Stretching zero-point energy of (chloromethyl)germane

Consider the 7 bonds of (chloromethyl)germane (SMILES Cl[CH2][GeH3]), leaving out all other motion: 1 is C–Cl (1.808 Å, a = 1.65 Å⁻¹); 2 is C–Ge (1.980 Å, a = 1.48 Å⁻¹); 3 and 4 are C–H (1.099 Å, a = 1.96 Å⁻¹); 5 and 6 are Ge–H (1.539 Å, a = 1.45 Å⁻¹); 7 is Ge–H (1.546 Å, a = 1.45 Å⁻¹). With Δrᵢ a bond's extension and aᵢ its Morse parameter, let xᵢ = aᵢΔrᵢ ∈ ℝ, pᵢ = −i∂/∂xᵢ and yᵢ = 1 − exp(−xᵢ). Wilson's kinetic matrix and B3LYP/def2-SVP force constants, rounded and without couplings under 0.4%, give symmetric matrices g and f. In cm⁻¹, H = p·gp + y·fy, with

p·gp = 5.14p₁² + 3.58p₂² + 69.7(p₃² + p₄²) + 35.6(p₅² + p₆² + p₇²) − 2.4p₁p₂ − 2.8(p₁p₃ + p₁p₄) − 2.9(p₂p₃ + p₂p₄) − 0.32(p₂p₅ + p₂p₆ + p₂p₇ + p₅p₇ + p₆p₇) − 3.4p₃p₄ − 0.33p₅p₆,
y·fy = 29200y₁² + 28900y₂² + 35100(y₃² + y₄²) + 32500(y₅² + y₆²) + 31500y₇² + 2600y₁y₂ + 900(y₁y₃ + y₁y₄) + 250(y₁y₅ + y₁y₆) + 360y₁y₇ + 430(y₂y₃ + y₂y₄) + 390(y₂y₅ + y₂y₆) + 580y₂y₇.

Bound its lowest eigenvalue E. All claims are about this model, not about experiment.

Bounds, including any figure marked "at least", are rounded outwards (lower ones down, upper ones up); within lower bounds, ε and d·η/2 are rounded up, and the bonds' energies down. The percentages below come from the printed numbers.

Uncoupled, each bond would be a Morse oscillator with energy √(gᵢᵢfᵢᵢ) − gᵢᵢ/4, in all 386.127 + 320.760 + 2·1546.695 + 2·1066.739 + 1050.062 = 6983.817. Since |2gᵢⱼpᵢpⱼ| ≤ ε(gᵢᵢpᵢ² + gⱼⱼpⱼ²) for ε = |gᵢⱼ|/√(gᵢᵢgⱼⱼ), and likewise for f, paying for the cross terms leaves the shares (0.572, 0.491, 0.809, 0.809, 0.975, 0.975, 0.975) of the gᵢᵢ and (0.909, 0.917, 0.978, 0.978, 0.988, 0.988, 0.984) of the fᵢᵢ. So E ≥ 278.61 + 215.39 + 2·1377.18 + 2·1047.03 + 1028.56 = 6370.98, and with one quantum in bond 2 the next level is at least 6799.13.

Completing a square with any vector field F(x) gives p·gp ≥ div F − F·g⁻¹F. Take F = N(y − η) for a matrix N with diagonal d, so that div F = Σdᵢ(1 − yᵢ), and put η = f⁻¹d/2. What remains is a quadratic form, and

E ≥ tr N − d·η/2 whenever f − Nᵀg⁻¹N ⪰ 0.

For N = diag(284.6, 203.1, 1471, 1471, 1067.5, 1067.5, 1052.2) that matrix has the pivots 11700, 15200, 2480, 333, 415, 295, 4.29, and E ≥ 6616.9 − 57.81. The choice N = √(gf) makes the matrix vanish. Its trace is half the sum of the harmonic frequencies 581.4, 805.5, 2116.3, 2147.8, 2156.3, 3089.8, 3166.2, which before their rounding is at least 7031.553. It has d = (380.75, 313.62, 1563.50, 1563.50, 1075.62, 1075.62, 1058.94) and η = (0.00539, 0.00446, 0.0222, 0.0222, 0.0165, 0.0165, 0.0167), whose unrounded values give d·η/2 ≤ 63.008.

From above, take the product of exp(−bᵢ(1 − mᵢ)xᵢ + bᵢyᵢ), with b = (75.37, 89.85, 22.44, 22.44, 30.21, 30.21, 29.75) and means ⟨y⟩ = m = (0.0055, 0.0046, 0.0222, 0.0222, 0.0165, 0.0165, 0.0167). Its energy is 3460.51 (kinetic) + 3460.80 (variances) + 63.13 (m·fm). Ritz's method multiplies it by polynomials in y. Each distance below is to the best opposite bound, 6968.545 or 6968.587, relative to the anharmonic correction 63.008.

method | bound | distance | time
N diagonal | ≥ 6559.09 | 650% | 50 ms
N on bonds that meet (31 entries) | ≥ 6966.6 | 3.2% | 40 ms
N full (49 entries) | ≥ 6968.545 | 0.067% | 40 ms
degree 0 (1 function) | ≤ 6984.5 | 25% | 50 ms
degree 2 (36 functions) | ≤ 6969.06 | 0.82% | 60 ms
degree 4 (330 functions) | ≤ 6968.601 | 0.089% | 80 ms
degree 6 (1716 functions) | ≤ 6968.587 | 0.067% | 200 ms
degree 8 (6435 functions) | ≤ 6968.587 | 0.067% | 500 ms

Temple's inequality cannot start, since 6799.13 is 169 below the trial energy. So 6968.545 ≤ E ≤ 6968.587 for (chloromethyl)germane, and the uncoupled value is too high by at least 15.

Forcing some entries of N to zero, and maximizing its trace again, shows what the 5 kinds of pair with the largest |NᵢⱼNⱼᵢ| are worth; the loss is the fall in the lower bound. Couplings are relative to the geometric mean of the diagonal, and the correlation of the y's is the Ritz state's.

pairs | bonds | in g | in f | correlation | loss
(1,2) | C–Cl, C–Ge | −0.280 | 0.045 | −0.170 | 88
(2,3) (2,4) | C–Ge, C–H | −0.092 | 0.007 | −0.038 | 86
(3,4) | C–H, C–H | −0.024 | 0 | −0.012 | 38
(1,3) (1,4) | C–Cl, C–H | −0.074 | 0.014 | −0.036 | 66
(2,7) | C–Ge, Ge–H | −0.014 | 0.010 | −0.010 | 0.44

For other masses, recalculate the full N, and the Ritz value at degree 8 with b and m adapted to the new g. A deuteron on bond 3 makes g₃₃ = 37.6 and 6558.981 ≤ E ≤ 6559.029. A deuteron on bond 5 makes g₅₅ = 18.03 and 6662.738 ≤ E ≤ 6662.780. A deuteron on bond 7 makes g₇₇ = 18.03 and 6667.537 ≤ E ≤ 6667.579. In this model deuterium therefore prefers bond 3 (C–H), by at least 100 cm⁻¹.

Gaps and ratios use the printed bounds unless stated. Intermediate decimals and uncertified values are each rounded from full precision. The final lower bound is that of the full N, kept to eight decimals.